How strongly is ⁴⁰Ca⁺–¹³²Xe bound?

Let ρ = r/(3.5 Å) > 0 be the scaled separation in ⁴⁰Ca⁺–¹³²Xe, and u = 1/ρ. At rotational quantum number J, in cm⁻¹,

H = −B d²/dρ² + BJ(J + 1)u² + V, B = 0.04487, V = −1010u⁴ − 4380u⁶ + 1230u⁸ + 4350u¹⁰ − 2510u¹² + 390u¹⁴.

B belongs to the reduced mass 30.67 daltons. V was fitted to counterpoise-corrected CCSD(T) energies in a diffuse triple-zeta basis from 2.8 to 7.8 Å (rms error 0.6% of the depth), so its coefficients are not the true long-range constants. The rounded numbers define H, whose continuum starts at 0.

Bound the lowest energy E at J = 0, and find the highest J at which H has a negative eigenvalue. All claims are about this model, not about experiment.

Bounds, including the tabulated min U and any figure marked "at least" or "at most", are rounded outwards (lower ones down, upper ones up). The percentages below come from the printed numbers.

V is lowest at u = 1.0258 (r = 3.412 Å), so E ≥ −1951.94. The harmonic quantum there is 83.94. For any W(u), H = B(−d/dρ + W)(d/dρ + W) + U at J = 0, with U = V − 0.04487(W² + u² dW/du), so E ≥ min U. The wall 390u¹⁴ keeps U bounded below only if W has degree at most 7, with a top coefficient of at most 93.3 in size. With a constant and one power, the bounds and their slack (the distance to the best upper bound below, −1910.24060) are:

W | min U | slack/zero-point energy (41.7)
208 − 200u | −1943 | 79%
207 − 200u² | −1934 | 57%
207 − 193u³ | −1924 | 33%
153 − 138u⁴ | −1925 | 35%
87 − 76u⁵ | −1933 | 55%
50 − 42u⁶ | −1939 | 69%
30 − 23u⁷ | −1944 | 81%

The best of these has U ≈ −1922.63 + 3585.20u³ − 984.02u⁴ − 6051.36u⁶ + 1230.00u⁸ + 4350.00u¹⁰ − 2510.00u¹² + 390.00u¹⁴, with minima −1922.6 at u = 0 and −1923.3 at u = 1.02. Each row below adds the power for which the search found the highest bound (the time is for its last solution alone):

added | W | min U | slack | time
u | 171.093 + 126.91u − 280.68u³ | −1916.3 | 15% | 200 ms
u⁷ | −124.6345 + 667.9942u − 543.0102u³ + 19.2952u⁷ | −1910.255 | 0.035% | 300 ms
u⁴ | 204.68547 − 39.19779u + 345.593865u³ − 538.610653u⁴ + 47.18179u⁷ | −1910.24123 | 0.0015% | 200 ms

From above, ρ^886 exp(−905.7ρ) has ⟨uⁿ⟩ = 1811.4ⁿ(1772 − n)!/1772!. Its kinetic energy is 20.7829 and ⟨V⟩ = −1106.6122 − 5040.3199 + 1489.9868 + 5559.6109 − 3392.2850 + 558.6418, so E ≤ −1910.194. With the same exponential, Ritz's method gives −1910.24047 with ρ^885 to ρ^888 and −1910.24060 with ρ^883 to ρ^892. The dissociation energy of ⁴⁰Ca⁺–¹³²Xe thus lies in [1910.24060, 1910.24123] cm⁻¹, at least 97.8% of the well's depth. The harmonic level, min V plus half the quantum or −1909.97, is too high by at least 0.27.

Rotation unbinds the pair once 0.04487J(J + 1) + U/u² ≥ 0 everywhere. With W = 0, V/u² ≥ −1981.199, which rules out J ≥ 210. With W = 208u − 230u³,

U/u² ≈ −1950.5886 + 3314.1219u² − 6753.6230u⁴ + 1230.0000u⁶ + 4350.0000u⁸ − 2510.0000u¹⁰ + 390.0000u¹² ≥ −1962.5111,

and 0.04487·209·210 = 1969.3443 rules out J ≥ 209. At J = 208, 60 powers of ρ give an energy of at most −1.63. So the last bound rotational level of ⁴⁰Ca⁺–¹³²Xe has J = 208.

Gaps and ratios use the printed bounds unless stated. Intermediate decimals and uncertified values are each rounded from full precision. The final lower bound is that of the W with 5 adjustable terms.